One electron on the bare nuclei of C₅H₆S₂ (SMILES CSc1cccs1)

The 13 nuclei of C₅H₆S₂ are fixed by this idealized Z-matrix, in bohr and degrees:
C1
S2 C1 3.4
C3 S2 3.3 C1 101
C4 C3 2.6 S2 125 C1 −130
C5 C4 2.7 C3 112 S2 180
C6 C5 2.6 C4 112 C3 0
S7 C6 3.25 C5 112 C4 0
H8 C1 2.05 S2 111 C3 −70
H9 C1 2.05 S2 109 C3 170
H10 C1 2.05 S2 111 C3 55
H11 C4 2.05 C3 123 S2 0
H12 C5 2.05 C4 125 C3 180
H13 C6 2.05 C5 128 C4 180
One nonrelativistic electron in ℝ³ has H = −½Δ − Σ Zᵢ/rᵢ in atomic units. We enclose the deepest levels of this ion, C₅H₆S₂⁶⁷⁺.

Bounds are rounded outwards (lower ones down, upper ones up). Percentages come from the printed numbers.

Near a nucleus Z, the other 12 attract by Φ + U₁ + U₂ + …, where the multipole Uₗ has the angular mean square (Mₗrˡ)²/(2l+1), so M₁ is the field. Its 1s level should be near e = −Z²/2 − Φ. Distances are shown rounded, but all sums use them unrounded.
S2: Φ = 6/3.4 + 6/3.3 + 6/5.24 + 6/7.58 + 6/7.90 + 16/5.73 + 2×1/4.56 + 1/4.51 + 1/5.69 + 1/9.40 + 1/9.84 ≈ 10.116, so e ≈ −138.116. The fields, 0.55 from C3, 0.52 from C1, 0.49 from S7, 0.22 from C4 and 8 more, combine to M₁ = 1.48; M₂ = 0.254 and M₃ = 0.089.
S7: Φ = 6/6.27 + 16/5.73 + 6/3.23 + 2×6/4.86 + 6/3.25 + 1/5.74 + 1/8.28 + 1/6.50 + 1/6.83 + 1/6.84 + 1/4.63 ≈ 10.881, so e ≈ −138.881. The fields, 0.58 from C3, 0.57 from C6, 0.49 from S2, 0.25 from C4 and 8 more, combine to M₁ = 1.57; M₂ = 0.290 and M₃ = 0.088.

Cutting space into disjoint balls and their exterior, with Neumann conditions, lowers every level. For a nucleus alone in a ball of radius d, the slopes of hydrogen's regular s and p solutions at Zd give floors, in units of Z²: S (d = 0.9) has its first two levels above −0.501×256 and −0.127×256; C (d = 0.7) has no level under −0.522×36; H (d = 0.6) has no level under −2.557. In S7's ball the others attract by at most Σ Z/(distance − 0.9) ≈ 6/5.37 + 16/4.83 + 6/2.33 + 2×6/3.96 + 6/2.35 + 1/4.84 + 1/7.38 + 1/5.60 + 1/5.93 + 1/5.94 + 1/3.73, which rounds up to 13.8. The exterior's potential is harmonic, so it is lowest on some ball's surface. For each ball, here are that attraction, the floors under its first two levels, and the floor under the potential on its surface.
ball | others | first | second | surface
C1 | 15.1 | −33.9 | – | −23.7
S2 | 12.7 | −141.0 | −45.3 | −30.5
C3 | 21.4 | −40.2 | – | −30.0
C4 | 17.7 | −36.5 | – | −26.3
C5 | 16.3 | −35.1 | – | −24.9
C6 | 17.1 | −35.9 | – | −25.7
S7 | 13.8 | −142.1 | −46.4 | −31.6
H11 (the worst H) | 15.8 | −18.4 | – | −17.5
So at most 2 levels lie under ρ = −46.4, set by S7's second level, and the ground energy is at least −142.1, against −2312 for the united atom. The balls tried give no ρ a full hartree above the 1s levels of C, so those aren't enclosed.

With that count, Temple's lower bound lies about σ²/(−46.4 − e) under the energy of a trial function with variance σ². A plain 1s has σ² ≈ M₁²/Z² + 9M₂²/2Z⁴ + 45M₃²/Z⁶. The factor 1 + Σ Uₗ(1/(lZ²) + r/((l+1)Z)), over l ≤ L, cancels those multipoles and gains about 9M₁²/4Z⁴ + 15M₂²/2Z⁶ + 525M₃²/8Z⁸.
S2: σ² ≈ 1.48²/256 + 0.254²/14564 + 0.089²/372827 ≈ 0.0086, and with every remainder bounded it is at most 0.0086, costing 0.0086/91.7 = 9.4×10⁻⁵. Polarizing gains 7.5×10⁻⁵ + 2.9×10⁻⁸ + 1.2×10⁻¹⁰, and leaves σ² ≤ 4.8×10⁻⁶, 6.4×10⁻⁸, 4.1×10⁻⁸ for L = 1, 2, 3.
S7: σ² ≈ 1.57²/256 + 0.290²/14564 + 0.088²/372827 ≈ 0.0096, and with every remainder bounded it is at most 0.0097, costing 0.0097/92.5 = 0.00010. Polarizing gains 8.5×10⁻⁵ + 3.8×10⁻⁸ + 1.2×10⁻¹⁰, and leaves σ² ≤ 6.3×10⁻⁶, 7.4×10⁻⁸, 5.2×10⁻⁸ for L = 1, 2, 3.

Lehmann's method treats the 2 functions together: if (H−λ)(H−ρ) is negative on the span of m of them, m levels lie between λ and ρ. Terms between sites are bounded by Cauchy–Schwarz. This and Ritz's upper bounds take 0.3 s of interval arithmetic. The table has each level's enclosure without polarization, its widths before rounding as L grows, and the best enclosure.
level | near | L=0 | widths at L=1, 2, 3 | best | width/Φ
1 | S7 | [−138.88078, −138.88067] | 7×10⁻⁸, 7×10⁻¹⁰, 5×10⁻¹⁰ | [−138.880757429, −138.880757427] | 2×10⁻⁸%
2 | S2 | [−138.115943, −138.115849] | 5×10⁻⁸, 6×10⁻¹⁰, 4×10⁻¹⁰ | [−138.115924273, −138.115924272] | 1×10⁻⁸%

The S levels spread over at least 0.764, from S7 up to S2. To more digits S7's e is in [−138.8806728, −138.8806727], so level 1 lies between 8.46×10⁻⁵ and 8.48×10⁻⁵ below it. The balls' −142.1 was 2.3% too low.